Bose–Hubbard model on the Lieb lattice at filling 1

Each site of the infinite Lieb lattice (A sites at the corners of squares and B sites on their edges) holds any number of bosons, n = b†b. An A site (1/3 of all) has 4 neighbours, and a B site has 2 neighbours.
H = −Σ_⟨ij⟩ K_ij + Σ u_i, with K_ij = b_i†b_j + h.c. and u = 8n(n − 1).
Bound e, the lowest energy per site at mean density ⟨n⟩ = 1.

Bounds and percentage ranges are rounded outwards (lower ends down, upper ends up). Gaps and other percentages come from the printed numbers.

Anderson's bound writes H as a sum of overlapping cluster Hamiltonians h, each at least its lowest level. A chemical potential handles the density: replacing u by v = u − 8n shifts e by −8. Each h conserves N = Σ n, so small N can be diagonalized (levels at or near the minimum are rounded down, to certified floors). For the tail of large N, h is bounded by a sum of one-site floors, since ±K_ij ≤ n_i + n_j.
A bond, from A to B, has h = −K₁₂ + ¼v₁ + ½v₂. On |0, 2⟩, |1, 1⟩, |2, 0⟩ it is [0, −√2, 0; −√2, −6, −√2; 0, −√2, 0]. For N = 0…3 the lowest levels are 0, −4.414, −6.6056, −5.473. For whole n the floor is 2n² − 5n ≥ 3n − 8 on A and 4n² − 9n ≥ 3n − 8 on B, so h ≥ 3N − 16, which is at least −4 from N = 4 on. So e ≥ 8 + 4/3 × (−6.6056) ≥ −0.808.

For the star of bonds around an A site, let h be 0.89u − 5.31n at the centre, plus the mean of 0.78u − 2n − 2.56K over its 4 neighbours. For N = 0…7 the lowest levels are 0, −5.629, −6.657, −7.426, −7.944, −8.158, −6.479, −4.321. For whole n the floor is 7.12n² − 14.99n ≥ 2.1n − 9.97 on the centre and 1.56n² − 2.7n ≥ 2.1n − 3.36 on each of 4 tips, so h ≥ 2.1N − 23.41, which is at least −6.61 from N = 8 on.
For the star of bonds around a B site, let h be 0.61u − 4.35n at the centre, plus the mean of 0.055u − 0.02n − 0.72K over its 2 neighbours. For N = 0…7 the lowest levels are 0, −4.409, −4.561, −4.6076, −4.361, −3.952, −3.289, −2.437. For whole n the floor is 4.88n² − 9.95n ≥ 0.9n − 5.97 on the centre and 0.22n² − 0.59n ≥ 0.9n − 2.49 on each of 2 tips, so h ≥ 0.9N − 10.95, which is at least −3.75 from N = 8 on.
The stars add up to H with u replaced by u − 5.35n, so e ≥ 5.35 + 1/3 × (−8.158) + 2/3 × (−4.6076) ≥ −0.442.

Trial states bound e from above. The best Gutzwiller product of one-site states that was found has probabilities P(0), P(1), … ≈ 0.011, 0.978, 0.011, <0.001, … with |⟨b⟩| = 0.25 on A, and 0.006, 0.989, 0.005, <0.001, … with |⟨b⟩| = 0.18 on B. From its unrounded amplitudes, on-site energy 0.1193 and hopping −0.1211 give e ≤ −0.001. Products of clusters of 2 and 1 sites, holding 1/4 of the bonds, give −0.082. Those of 4 sites, holding 9/16 of the bonds, give −0.186. A pair gas starts from n = 1 everywhere, with energy 0. Exciting a bond to (|2, 0⟩ + |0, 2⟩)/√2 costs Δ = 16, with matrix element τ = 2. Let ψ be the square root of a distribution that excites disjoint bonds with weight y² each, y = 0.12. As ψ ≥ 0 and no off-diagonal element of H is positive, other hops can be dropped, and a bond that is excited with probability w adds at most w(Δ − 2τ/y). The monomer–dimer recursion gives w ≥ 0.01344. With 4/3 bonds per site that adds at most −0.310, so e ≤ −0.310.

In the table, a cluster's bonds first have equal weights within a class, each with its share of its ends. Then each u, n and bond gets its own weight. The chemical potential is optimized for every entry. Sectors up to the listed N (lower for a row's smaller clusters) are certified one by one, on symmetric states, which hold the lowest level by Perron–Frobenius. A double star is a bond and every bond that touches it. Gaps from the reweighted bounds to −0.310 are relative to T = 0.597, the size of the retained hopping energy in the pair gas.
clusters | sites | N ≤ | states in the largest sector | e ≥ (equal) | e ≥ (reweighted) | gap | seconds
bonds | 2 | 24 | 25 | −0.808 | −0.808 | 83% | 0.09
stars | 5, 3 | 10 | 94 | −0.491 | −0.441 | 22% | 0.2
double stars | 6 | 25 | 30526 | −0.449 | −0.385 | 13% | 26

Once averaged over the lattice's symmetries, a state has the same ⟨n⟩, ⟨u⟩ and ⟨K⟩ throughout each class, and reweighting exploits that. The optimum of the equally weighted double stars has these uncertified averages:
part | averages | its best share of the class's u or K
α: 1 B site of degree 2 | ⟨n⟩ = 1.00, ⟨u⟩ = 0.42 | 0.76
β: 1 A site of degree 4 | ⟨n⟩ = 1.00, ⟨u⟩ = 0.83 | 0.99
γ: 3 B sites of degree 1 | ⟨n⟩ = 1.00, ⟨u⟩ = 0.27 | 0.24
δ: 1 A site of degree 1 | ⟨n⟩ = 1.00, ⟨u⟩ = 0.35 | 0.01
1 bond α–β | ⟨K⟩ = 0.55 | 0.36
3 bonds β–γ | ⟨K⟩ = 0.70 | 0.43
1 bond α–δ | ⟨K⟩ = 0.77 | 0.21
After reweighting, ⟨u⟩ = 0.34 on B sites, ⟨u⟩ = 0.49 to 0.68 on A sites and ⟨K⟩ = 0.63 on bonds. Leaving the weights of n, of u or of the bonds unoptimized gives −0.419, −0.442 or −0.413. With all weights free, also making equivalent sites agree on every P(n) up to n = 4 gives −0.384. Thus −0.384 ≤ e ≤ −0.310, and the Gutzwiller bound is too high by 51% to 65% of T.

With the hopping scaled by s, using reweighted stars:
s | e ≥ | Gutzwiller e ≤ | its largest |⟨b⟩|
1/4 | −0.023 | 0.000 | 0
1/2 | −0.098 | 0.000 | 0
3/4 | −0.235 | 0.000 | 0
5/4 | −0.716 | −0.132 | 0.64
3/2 | −1.054 | −0.401 | 0.77
2 | −1.876 | −1.173 | 0.88
As e is concave in s, the true hopping energy at s = 1 is at least (−1.054 + 0.31)/0.5 = −1.488 and at most (−0.31 + 0.098)/0.5 = −0.424.